Model of an ion on its second red and first blue sidebands with a Stark term: lowest level of a sector

A doublet (σz = ±1, σ₊ = σ₋† = |↑⟩⟨↓|) couples to an untruncated oscillator a. In units of a's quantum,
H = a†a + 0.1σz − 0.25σz a†a + 0.3(a²σ₊ + a†²σ₋) + 0.2(a†σ₊ + aσ₋).
Enclose the lowest energy E among the states that H connects to |0,↓⟩ (no quanta).

Bounds are rounded outwards (lower ones down, upper ones up). Gaps, misses and percentage errors come from the printed numbers.

a²σ₊ annihilates |0,↓⟩, and a†σ₊ and a†²σ₋ alternately generate |0,↓⟩, |1,↑⟩, |3,↓⟩, |4,↑⟩, |6,↓⟩, …. In this chain d(n) = ⟨n|H|n⟩ and β(n) = ⟨n−1|H|n⟩², counting sites from 0.
|3j,↓⟩: d(2j) = 3j − 0.1 + 0.25(3j) = 3.75j − 0.1, β(2j) = 0.09(3j)(3j−1).
|3j+1,↑⟩: d(2j+1) = (3j+1) + 0.1 − 0.25(3j+1) = 2.25j + 0.85, β(2j+1) = 0.04(3j+1).
Thus d = −0.1, 0.85, 3.65, 3.1, 7.4, 5.35, 11.15, 7.6, … and β = 0, 0.04, 0.54, 0.16, 2.7, 0.28, 6.48, 0.4, ….

For any weight q > 0, a link can lower the energy by at most qψ(n)² + (β/q)ψ(n−1)², by a completed square. So H ≥ diag R, with R(n) = d(n) − q(n) − β(n+1)/q(n+1) and q(0) = 0. The weights q(2j) = 3j and q(2j+1) = 0.64(3j+1) give
R(2j) = 3.75j − 0.1 − 3j − 0.0625 = 0.75j − 0.1625,
R(2j+1) = 2.25j + 0.85 − 0.64(3j+1) − 0.09(3j+2) = 0.06j + 0.03.
So R = −0.1625, 0.03, 0.5875, 0.09, 1.3375, … and E ≥ R(0) = −0.1625.

Now keep sites 0 to 3 exact. For the tail, q(2j) = 1.2(3j) and q(2j+1) = 0.64(3j+1) give
R(2j) = 3.75j − 0.1 − 1.2(3j) − 0.0625 = 0.15j − 0.1625,
R(2j+1) = 2.25j + 0.85 − 0.64(3j+1) − 0.075(3j+2) = 0.105j + 0.06.
Beyond site 3, R(n) ≥ R(4) = 0.1375 ≥ x = −0.1471, so there the pivots of H − x, eliminated inwards by p(n) = d(n) − x − β(n+1)/p(n+1), are at least q(n). From q(4) = 7.2, rounding down:
p(3): 3.2471 − 2.7/7.2 → 2.8721
p(2): 3.7971 − 0.16/2.8721 → 3.7413
p(1): 0.9971 − 0.54/3.7413 → 0.8527
p(0): 0.0471 − 0.04/0.8527 → 0.0001
All are positive, so E ≥ −0.1471. The state ψ = (200, −47, 9, −1) has Σψ² = 42291 and Σdψ² = −4000 + 1877.65 + 295.65 + 3.1 = −1823.6, and the links subtract 2(9400√0.04 + 423√0.54 + 9√0.16) ≥ 4388.8, so ⟨H⟩ ≤ (−1823.6 − 4388.8)/42291 ≤ −0.1468.

The coupling lowers the level by S = d(0) − E ≈ 0.0469. Each row is a separate certificate, whose pivots keep more digits than the worked ones.
last site kept | lower (pivots) | upper (chain cut there) | gap/S | time
1 | −0.1473 | −0.1403 | 0.15 | 3 ms
2 | −0.14694 | −0.14680 | 0.0030 | 3 ms
3 | −0.146917 | −0.146903 | 3.0e-4 | 3 ms
4 | −0.14691598 | −0.14691586 | 2.6e-6 | 3 ms
5 | −0.146915967 | −0.146915955 | 2.6e-7 | 3 ms

The bound −0.1625 misses by 33% of S, of which 74% is ⟨R⟩ − R(0) and 26% the dropped squares. Uncertified, ⟨a†a⟩ ≈ 0.0582 and ⟨σz⟩ ≈ −0.896.

Second-order perturbation theory about site 0 gives −0.1 − 0.04/0.95 ≈ −0.142105, which is too high by 10% of S. Fourth order adds (0.04/0.95²)(0.04/0.95 − 0.54/3.75) ≈ −0.004516, and the sum, −0.146621, is too high by 0.63% of S.

With the couplings scaled by λ, new round weights, and the miss and S taken from each row's upper bound:
λ | bound from the least R | E | its miss/S
0.25 | −0.10400 | [−0.10265, −0.10264] | 52%
0.5 | −0.11600 | [−0.11082, −0.11081] | 48%
1.5 | −0.2800 | [−0.2209, −0.2208] | 49%
2 | −0.500 | [−0.358, −0.357] | 56%
3 | −3.70 | [−1.63, −1.62] | 137%